Weighted clusters for the spin-1/2 XXZ model on a bond-depleted diamond lattice, J = (1, 1, −1), Δ = 0.5

Spins 1/2 sit on an infinite diamond lattice with 1/4 of its bonds removed. Its 3D cell has eight sites (A1 to A8), and A7(0,0,−1) is A7 shifted by (0,0,−1) cells. Each cell's twelve bonds form three symmetry classes:
class 1, J₁ = 1: A1–A2, A3–A8, A4–A6, A5–A7 (making dimers)
class 2, J₂ = 1: A1–A5, A2–A7(0,0,−1), A3–A4, A6–A8(0,0,1) (making dimers)
class 3, J₃ = −1: A1–A3, A2–A8(0,1,0), A4–A5(−1,−1,0), A6–A7(−1,0,0) (making dimers)
H = Σ J (SˣᵢSˣⱼ + SʸᵢSʸⱼ + Δ SᶻᵢSᶻⱼ) counts each bond once, with Δ = 0.5 and ħ = 1. Bound the ground-state energy per site, e.

Bounds are rounded outwards (lower ones down, upper ones up). Unless stated otherwise, gaps and percentages come from the printed numbers.

Let t₁, t₂, t₃ be the means of ⟨SˣSˣ + SʸSʸ⟩ over each class and z₁, z₂, z₃ those of ⟨SᶻSᶻ⟩ over each class. Then e = 0.5 t₁ + 0.5 t₂ − 0.5 t₃ + 0.25 z₁ + 0.25 z₂ − 0.25 z₃. One bond splits by its total Sᶻ, with levels −0.625, 0.375, 0.125 in classes 1 and 2; −0.375, 0.625, −0.125 in class 3. Term by term, e ≥ −0.625 − (1/2) × 0.375 = −0.8125.

Any state bounds e from above. These repeat a unit along the given cell vectors, perhaps with commuting or disjoint gates on top, so that interval arithmetic can evaluate them on the infinite lattice.
optimized unit | repeated by | e ≤
eight unentangled spins | (1,0,0) (0,1,0) (0,0,1) | −0.375 + 10⁻⁶
eight spins with 12 commuting gates exp(−iθSᶻSᶻ), one a bond, in local axes | (1,0,0) (0,1,0) (0,0,1) | −0.4416
one 16-site cluster | (2,0,0) (1,0,−1) (0,1,0) | −0.4361
one 16-site cluster joined by four 4-site gates | (1,1,0) (1,0,−1) (1,−1,0) | −0.4478

For Anderson's cluster bound, spread one cell's total couplings, 4 for t₁, 4 for t₂, −4 for t₃, 2 for z₁, 2 for z₂ and −2 for z₃, over the matching terms in a cluster, to make an operator W. Averaged over its symmetry copies, ⟨W⟩ = 8e in the ground state, so e ≥ λ/8 for its lowest eigenvalue λ. The weights can be tuned, and other terms added with weights that cancel over equivalent places, since neither changes that average. These are six of 50 clusters tried with tuned weights, each the best trade-off of bound and simplicity in its size range, except V, picked as a weaker contrast:
I, a class-3 bond with its four neighbours: A1, A3, A2, A8, A4, A5
II, a class-3 bond with its four neighbours and two further sites: A1, A3, A2, A8, A4, A5, A6(0,0,−1), A7(0,0,−1)
III, A1 with its three neighbours and six further sites: A1, A2, A3, A5, A4, A4(1,1,0), A7(0,0,−1), A7, A8, A8(0,1,0)
IV, a class-3 bond with its four neighbours and six further sites: A1, A3, A2, A8, A4, A5, A2(0,−1,0), A8(0,1,0), A6(0,0,−1), A7(0,0,−1), A6, A7
V, a class-2 bond with its four neighbours and six further sites: A1, A5, A2, A7, A3, A4(1,1,0), A4, A3(1,1,0), A6(1,0,0), A8(0,1,0), A2(0,0,1), A7(0,0,−1)
VI, a class-3 bond with its four neighbours and eight further sites: A1, A3, A2, A8, A4, A5, A2(0,−1,0), A8(0,1,0), A6(0,0,−1), A7(0,0,−1), A6, A7, A4(1,1,0), A5(−1,−1,0)

The table has certified lower bounds on e, with the number of free weights in brackets. The gap is from a row's best bound to the best trial state's energy, relative to that energy's magnitude, 0.4478.
cluster | sites | bonds by class | equal weights | tuned weights | added pair terms | added four-site terms | gap | seconds
I | 6 | 2+2+1 | −0.5025 | none free | none free | none free | 12% | <0.1
II | 8 | 2+4+1 | −0.4977 | −0.4900 (2) | −0.4883 (4) | −0.4882 (6) | 9.0% | 0.4
III | 10 | 3+3+3 | −0.5016 | −0.4799 (12) | −0.4738 (36) | not run | 5.8% | 2
IV | 12 | 4+4+3 | −0.5094 | −0.4754 (6) | −0.4715 (18) | not run | 5.3% | 3
V | 12 | 2+5+4 | −0.5260 | −0.4786 (6) | −0.4721 (16) | not run | 5.4% | 3
VI | 14 | 4+4+5 | −0.4975 | −0.4729 (8) | −0.4671 (26) | not run | 4.3% | 15
On VI, tuned weights close 49% of the gap from −0.4975 and added pair terms 12%.

Number the sites of IV from 1 to 12. Each row's terms share its weight evenly.
for | terms | equal weight | mean in a ground state of that W | tuned weight
t₁ | 1–3, 2–4 | 2 | −0.277 | 3.5
t₁ | 5–11, 6–12 | 2 | −0.434 | 0.5
t₂ | 1–6, 2–5 | 2 | −0.231 | 3.5
t₂ | 3–10, 4–9 | 2 | −0.372 | 0.5
t₃ | 1–2 | −4/3 | 0.247 | −3.4
t₃ | 3–8, 4–7 | −8/3 | 0.273 | −0.6
z₁ | 1–3, 2–4 | 1 | −0.072 | 1.2
z₁ | 5–11, 6–12 | 1 | −0.195 | 0.8
z₂ | 1–6, 2–5 | 1 | −0.071 | 0.8
z₂ | 3–10, 4–9 | 1 | −0.129 | 1.2
z₃ | 1–2 | −2/3 | −0.042 | −2
z₃ | 3–8, 4–7 | −4/3 | −0.035 | 0
Equal weights let t₁ be −0.434 on 5–11 but −0.277 on the equivalent 1–3. Tuning gives these two terms the weights 0.25 and 1.8, and both means become −0.312 in a mixture of the tuned W's lowest states. For total Sᶻ = 0, 1, 2, 3, 4, W's lowest levels are −3.8030, −3.7845, −3.7212, −3.4569, −2.9455, and no other sector goes below the least of them. With these rounded weights, interval Cholesky factorization proves W ≥ −3.8030, so e ≥ −0.4754.

That optimum still tells apart operators that the lattice makes equivalent. Added terms equalize the sets (a), (b) and (c) in turn, each the best of up to four tried, using three of the twelve further free weights.
set | added terms | mean just before its turn | weight
(a) | SˣSˣ + SʸSʸ on 1–5, 2–6 | −0.213 | 0.7
(a) | SˣSˣ + SʸSʸ on 7–9, 8–10 | −0.278 | −0.7
(b) | SˣSˣ + SʸSʸ on 1–9, 2–10 | 0.196 | −0.4
(b) | SˣSˣ + SʸSʸ on 5–7, 6–8 | 0.216 | 0.4
(c) | Sᶻ₁Sᶻ₉, Sᶻ₂Sᶻ₁₀ | −0.012 | −0.2
(c) | Sᶻ₆Sᶻ₈, Sᶻ₅Sᶻ₇ | 0.004 | 0.2
The twelve earlier weights are now 3.5, 0.5, 3.1, 0.9, −1.9, −2.1, 1.2, 0.8, 0.8, 1.2, −0.6, −1.4. With this rounding, W ≥ −3.7771, so e ≥ −0.4722, a gain of 0.0032. With unrounded weights, the three steps bring 84%, 9% and 7% of the gain. The table's −0.4715 comes from a separate certificate, with all 18 free weights tuned to seven decimals.

The best lower bound is the table's entry for VI with added pair terms, whose certificate isn't printed. So −0.4671 ≤ e ≤ −0.4478, which is 0.0728 to 0.0921 below the unentangled state's −0.375. Quantum Monte Carlo on 1536 sites at temperature 1/40 gives an uncertified −0.4510 ± 0.0002, 83% of the way from the lower bound to the upper.
uncertified mean | optimum of cluster VI | best trial state | difference × coefficient in e
t₁ | −0.3150 | −0.3065 | 0.0043
t₂ | −0.3149 | −0.2990 | 0.0080
t₃ | 0.2207 | 0.2171 | 0.0018
z₁ | −0.0937 | −0.0859 | 0.0020
z₂ | −0.0937 | −0.0824 | 0.0028
z₃ | −0.0204 | −0.0220 | 0.0004
The last column adds up to 0.0193, which is cluster VI's gap.

Retuning cluster IV, without added terms, at other values of Δ gives these bounds, beside some of its uncertified means:
Δ | e ≥ | z₁ | z₂ | z₃
−0.1 | −0.4449 | −0.06 | −0.06 | −0.09
0.1 | −0.4505 | −0.07 | −0.07 | −0.07
0.3 | −0.4606 | −0.08 | −0.09 | −0.05
0.7 | −0.4955 | −0.11 | −0.11 | 0.005
0.9 | −0.5222 | −0.13 | −0.13 | 0.04
1.3 | −0.6051 | −0.19 | −0.19 | 0.14
Used as a trial state at another Δ, the original ground state has energy e + (0.5 z₁ + 0.5 z₂ − 0.5 z₃)(Δ − 0.5), which can't be below that row's bound. Since e ≤ −0.4478, Δ = 0.9 gives 0.5 z₁ + 0.5 z₂ − 0.5 z₃ ≥ (−0.5222 + 0.4478)/0.4 ≥ −0.186 and Δ = −0.1 gives 0.5 z₁ + 0.5 z₂ − 0.5 z₃ ≤ (−0.4449 + 0.4478)/(−0.6) ≤ −0.004.